Handy–Bessis bounds for a superconducting island with Josephson energy 20 cos 2φ + 25 sin 2φ + sin 3φ

A superconducting island has H = 4n² + V in units of its charging energy e²/2C, with V = 20 cos 2φ + 25 sin 2φ + sin 3φ. The phase φ has period 2π, and n = −i d/dφ counts Cooper pairs, with no cut-off. V has a local minimum of −32.3 at φ ≈ 2.00; a local minimum of −31.8 at φ ≈ −1.10; a local maximum of 31.0 at φ ≈ −2.70; a local maximum of 33.0 at φ ≈ 0.453. Bound the lowest level, E₀.

Bounds, including derived ones, are rounded outwards (lower ones down, upper ones up). Widths come from the printed numbers, and keep two significant digits.

The lowest state has no node, so cₜ = ∫ψ cos tφ dφ and sₜ = ∫ψ sin tφ dφ are the moments of a positive measure. For a test function h, (H − E)h = R with
  R = −4h″ + (20 cos 2φ + 25 sin 2φ + sin 3φ − E)h.
At E = E₀, ∫Rψ dφ = 0. Taking h = cos tφ and sin tφ gives
  10cₜ₊₂ + [4t² − E]cₜ + 10cₜ₋₂ + 0.5sₜ₊₃ + 12.5sₜ₊₂ − 12.5sₜ₋₂ − 0.5sₜ₋₃ = 0
  −0.5cₜ₊₃ − 12.5cₜ₊₂ + 12.5cₜ₋₂ + 0.5cₜ₋₃ + 10sₜ₊₂ + [4t² − E]sₜ + 10sₜ₋₂ = 0
With c₀ = 1, in terms of E, c₁, s₁, c₂, s₂ and c₃,
  s₃ = E − 20c₂ − 25s₂
  c₄ = 20E + 25c₁ − 12s₁ − 2Es₁ − 399c₂ − 500s₂ − 25c₃
  s₄ = −25E − 28c₁ + 2Ec₁ − 25s₁ + 500c₂ + 624s₂ − 20c₃
  c₅ = 25 − 1000E − 1184c₁ + 40Ec₁ − 200s₁ + 50Es₁ + 19975c₂ + 25012s₂ − 2Es₂ + 225c₃
  s₅ = −20 + 225E + 200c₁ − 50Ec₁ + 864s₁ + 40Es₁ − 4552c₂ + 2Ec₂ − 5600s₂ + 1000c₃

Their Toeplitz matrix must be positive. Where that fails, some h has R > 0, which the integral above forbids at E₀. At E = −26,
  h = 5000 − 2000 cos 2φ − 3000 sin 2φ − cos 3φ
  h″ = 8000 cos 2φ + 12000 sin 2φ + 9 cos 3φ
  R = 72500 − 1510 cos φ − 987.5 sin φ + 16000 cos 2φ − 1000 sin 2φ − 62 cos 3φ + 5000 sin 3φ + 17500 cos 4φ − 55000 sin 4φ + 1490 cos 5φ − 1012.5 sin 5φ − 0.5 sin 6φ
R is positive, with minimum 3300 at φ ≈ 1.99. As h > 0 too, the local energy E + R/h exceeds E, and E₀ > −26 (Barta).
The table has the best bounds found as more moments are used, each with an exactly checked h. Diagonalization guides the search for E. The interval's width is relative to the first excitation energy, E₁ − E₀ ≈ 0.251.

moments up to | matrix size | E₀ | width | seconds
harmonic 4 | 5 | [−32.05, 31.85] | 250 | 0.03
harmonic 6 | 7 | [−25.02, 0.07] | 100 | 0.03
harmonic 8 | 9 | [−18.66, −15.08] | 14 | 0.05
harmonic 10 | 11 | [−17.35, −17.14] | 0.84 | 0.08
harmonic 12 | 13 | [−17.236, −17.223] | 0.052 | 0.1
harmonic 14 | 15 | [−17.22978, −17.22933] | 0.0018 | 0.2
harmonic 16 | 17 | [−17.229560, −17.229547] | 5.2×10⁻⁵ | 0.2
harmonic 20 | 21 | [−17.229553175, −17.229553170] | 2.0×10⁻⁸ | 0.5

Let E* be the lowest level for V = 10 cos 2φ + 25 sin 2φ + sin 3φ. With test functions h,
  R = −4h″ + (10 cos 2φ + 25 sin 2φ + sin 3φ − E)h
  5cₜ₊₂ + [4t² − E]cₜ + 5cₜ₋₂ + 0.5sₜ₊₃ + 12.5sₜ₊₂ − 12.5sₜ₋₂ − 0.5sₜ₋₃ = 0
  −0.5cₜ₊₃ − 12.5cₜ₊₂ + 12.5cₜ₋₂ + 0.5cₜ₋₃ + 5sₜ₊₂ + [4t² − E]sₜ + 5sₜ₋₂ = 0
  s₃ = E − 10c₂ − 25s₂
  c₄ = 10E + 25c₁ − 2s₁ − 2Es₁ − 99c₂ − 250s₂ − 25c₃
  s₄ = −25E − 18c₁ + 2Ec₁ − 25s₁ + 250c₂ + 624s₂ − 10c₃
At E = −23,
  h = 2000 − 1000 sin 2φ + cos 3φ
  h″ = 4000 sin 2φ − 9 cos 3φ
  R = 33500 − 495 cos φ − 12.5 sin φ + 20000 cos 2φ + 11000 sin 2φ + 59 cos 3φ + 2000 sin 3φ + 12500 cos 4φ − 5000 sin 4φ + 505 cos 5φ + 12.5 sin 5φ + 0.5 sin 6φ
R is positive, with minimum 2700 at φ ≈ −0.977. Also h > 0, so E* > −23.
Moments up to harmonic 20 put E* in [−13.478860947, −13.478860945], and E* − E₀ in [3.750692223, 3.750692230].